A ring of 26 squares around 2/5 of a flux quantum

A B · · · · ·
C D E F G H ·
I J ○ K L M N
O P Q R S T ·
U V W X Y Z ·

A flux f = 2/5 threads the hole ○, and the lettered unit squares are field-free, with Neumann walls. Bound the lowest eigenvalue λ₁ of the continuum magnetic Laplacian.

Bounds, including those on the difference between two levels, are rounded outwards (lower ones down, upper ones up). Gaps and that difference come from the printed bounds.

For an upper bound, let ψ have constant modulus, and let its phase change only across the strips from the hole to the outside: E of length 1; IJ and QW of length 2; KLMN of length 4. They add like resistors, to Σ1/length = 9/4, so λ₁ ≤ (4π/5)²/(26×9/4) ≤ 0.108.

From below, split ψ into its means on the squares and a remainder, which costs at least π². That gives 1/λ₁ ≤ 1/a + 1/π², where a is the lowest level of the squares' graph Laplacian, with the phase 4π/5 on PQ and VW. Less 0.038, that matrix has these Gaussian pivots:

square | neighbours | diagonal | pivot
A | B C | 1.962 | 1.962
B | A D | 1.962 | 1.452
C | A D I | 2.962 | 2.273
D | B C E J | 3.962 | 2.471
E | D F | 1.962 | 1.557
F | E G K | 2.962 | 2.320
G | F H L | 2.962 | 2.531
H | G M | 1.962 | 1.567
I | C J O | 2.962 | 2.330
J | D I P | 2.962 | 1.664
K | F L R | 2.962 | 2.416
L | G K M S | 3.962 | 2.845
M | H L N T | 3.962 | 2.713
N | M | 0.962 | 0.593
O | I P U | 2.962 | 2.329
P | J O Q V | 3.962 | 2.565
Q | P R W | 2.962 | 2.572
R | K Q S X | 3.962 | 3.043
S | L R T Y | 3.962 | 2.965
T | M S Z | 2.962 | 1.742
U | O V | 1.962 | 1.378
V | P U W | 2.962 | 1.349
W | Q V X | 2.962 | 1.353
X | R W Y | 2.962 | 1.485
Y | S X Z | 2.962 | 1.439
Z | T Y | 1.962 | 0.00011

All 26 are positive, so a > 0.038 and λ₁ ≥ 0.0378. On Crouzeix–Raviart triangles of diameter h:

h | edges | Liu's bound | linear Ritz | gap/Ritz | time
1 | 170 | 0.0410 | 0.0510 | 20% | 50 ms
1/2 | 652 | 0.0436 | 0.0476 | 8.4% | 70 ms
1/4 | 2552 | 0.0447 | 0.0464 | 3.7% | 0.1 s
1/8 | 10096 | 0.04518 | 0.04582 | 1.4% | 0.7 s

Given Liu's bound on a higher level, Lehmann–Goerisch with quartic elements encloses two.

f | graph bound | given | λ₁ | λ₂ | strips' bound
1/10 | 0.00270 | λ₃ ≥ 0.419 | 0.003261 to 0.003262 | 0.1816 to 0.1817 | 2π²/2925 ≤ 0.00675
1/5 | 0.0105 | λ₃ ≥ 0.429 | 0.01279 to 0.01280 | 0.1643 to 0.1644 | 8π²/2925 ≤ 0.0270
3/10 | 0.0230 | λ₃ ≥ 0.44 | 0.02768 to 0.02770 | 0.1408 to 0.1409 | 2π²/325 ≤ 0.0608
2/5 | 0.0378 | λ₃ ≥ 0.449 | 0.04549 to 0.04550 | 0.1166 to 0.1167 | 32π²/2925 ≤ 0.108
9/20 | 0.0441 | λ₃ ≥ 0.451 | 0.05313 to 0.05314 | 0.1072 to 0.1073 | 9π²/650 ≤ 0.137
1/2 | 0.0467 | λ₃ ≥ 0.452 | 0.05643 to 0.05645 | 0.1033 to 0.1034 | 2π²/117 ≤ 0.169

At f = 1/2 they avoid crossing by 0.0468 to 0.0470, and the lower quartic state has these probabilities, in percent and uncertified:

0.6 0.4   ·   ·   ·   ·   ·
0.9 0.4 0.3 2.5 4.7 5.9   ·
1.6 1.5   ○ 4.0 5.3 6.4 7.0
2.7 3.1 4.2 5.1 6.0 6.7   ·
3.4 3.8 4.6 5.6 6.4 6.9   ·